The first electron miniband of a GaAs/AlGaAs superlattice with four layers in 24.5 nm

At zero in-plane momentum, an electron's envelope u(z) has H = −(d/dz) p (d/dz) + V, with p = (38.1/m) meV nm² for a relative mass m. These model layers repeat without end:

layer | material | d (nm) | V (meV) | m
1 | Al0.2Ga0.8As | 3.5 | 165 | 0.084
2 | GaAs | 12 | 0 | 0.067
3 | Al0.2Ga0.8As | 1 | 165 | 0.084
4 | GaAs | 8 | 0 | 0.067

Enclose miniband 1 for all Bloch vectors, in meV.

All bounds are rounded outwards (lower ones down, upper ones up). Widths, gaps and percentages come from the printed bounds.

A free (Neumann) cut lets u jump, so it can only lower the levels. A hard (Dirichlet) one forces u = 0, and can only raise them. Neither leaves any dependence on the Bloch vector. Cutting all four interfaces leaves boxes with levels V + p(jπ/d)², from j = 0 if free and j = 1 if hard. Here p ≈ 453.6, 569, 453.6, 569 and pπ²/d² ≈ 365, 39.0, 4477, 87.7. Rounded outwards, the free levels start 0, 0 and the hard ones 39, 88.

Cutting through the middles of layers 1 and 3 leaves two wells.

between layers | lowest free levels ≥ | lowest hard levels ≤
1 and 3 | 13.5, 64.4 | 27.8, 111.0
3 and 1 | 22.4 | 53.7

Sorted, these put miniband 1 in [13.5, 27.8] and miniband 2 above 22.4, which doesn't separate them.

Each level is certified by a count. A layer's solution with end values u and w gives ⟨H − E⟩ = a(u² + w²) − 2buw, where q = √(|E − V|/p), a = pq cot qd and b = pq/sin qd (hyperbolic if E < V). Adding these forms gives an exact Schur complement, a cyclic matrix in which neighbouring interfaces couple by −b (the last by +b if u is antiperiodic). So the levels below E number Σ ⌊qd/π⌋, over layers with E > V, plus that matrix's negative pivots (Wittrick–Williams).

By Floquet theory the bottom of miniband 1 is the first periodic level. At E = 16.1, with p and q unrounded in the later columns:

layer | E − V | q | qd | a | b
1 | −148.9 | 0.5730 | 2.005 | 269.47 | 71.26
2 | 16.1 | 0.1683 | 2.019 | −46.03 | 106.18
3 | −148.9 | 0.5730 | 0.573 | 502.15 | 429.67
4 | 16.1 | 0.1683 | 1.346 | 21.87 | 98.15

From the interface before layer 1, the diagonal is 291.34, 223.44, 456.12, 524.02 and the corner entry −98.15. These rounded entries have pivots 291, 206, 401, 1.3, of the same signs as the exact ones, so the count is 0 + 0 = 0 and the bottom is above 16.1.

The top of miniband 1 is the first antiperiodic level. At E = 18.1:

layer | E − V | q | qd | a | b
1 | −146.9 | 0.5691 | 1.992 | 267.92 | 71.78
2 | 18.1 | 0.1784 | 2.141 | −65.04 | 120.51
3 | −146.9 | 0.5691 | 0.569 | 501.51 | 429.98
4 | 18.1 | 0.1784 | 1.427 | 14.66 | 102.51

From the interface before layer 1, the diagonal is 282.58, 202.88, 436.47, 516.17 and the corner entry 102.51. These rounded entries have pivots 283, 185, 358, −1.3, of the same signs as the exact ones, so the count is 0 + 1 = 1 and the top is below 18.1.

Bisecting on the same count gives the levels for each choice of cut:

cut at | bottom ≥ | top ≤ | excess over the last row's width | time
every interface | 0 | 39 | 1921% | –
every barrier | 13.5 | 27.8 | 641% | 0.1 s
middle of layer 1 only | 16.01 | 18.25 | 16% | 55 ms on average
middle of layer 2 only | 14.5 | 31.1 | 760% | –
middle of layer 3 only | 14.3 | 25.6 | 485% | –
middle of layer 4 only | 14.62 | 20.03 | 180% | –
no cut | 16.14 | 18.07 | – | 46 ms

The free cut in layer 3 loses about 1.8 at the bottom. Adding γu² just after it and subtracting γu² just before it changes nothing in the uncut crystal, but makes the bound 15.49 at γ = −23, 16.14 at γ = −46 and 9.70 at γ = −92 meV nm. These γ are chosen from the uncut crystal's edge state, as about half, once and twice its p(du/dz)/u ≈ −45.9 there.

With no cut, the bottom is also at most 16.15 and the top at least 18.06, so the width lies in [1.91, 1.93]. Miniband 2 starts in [34.87, 34.88], so the gap above lies in [16.80, 16.82].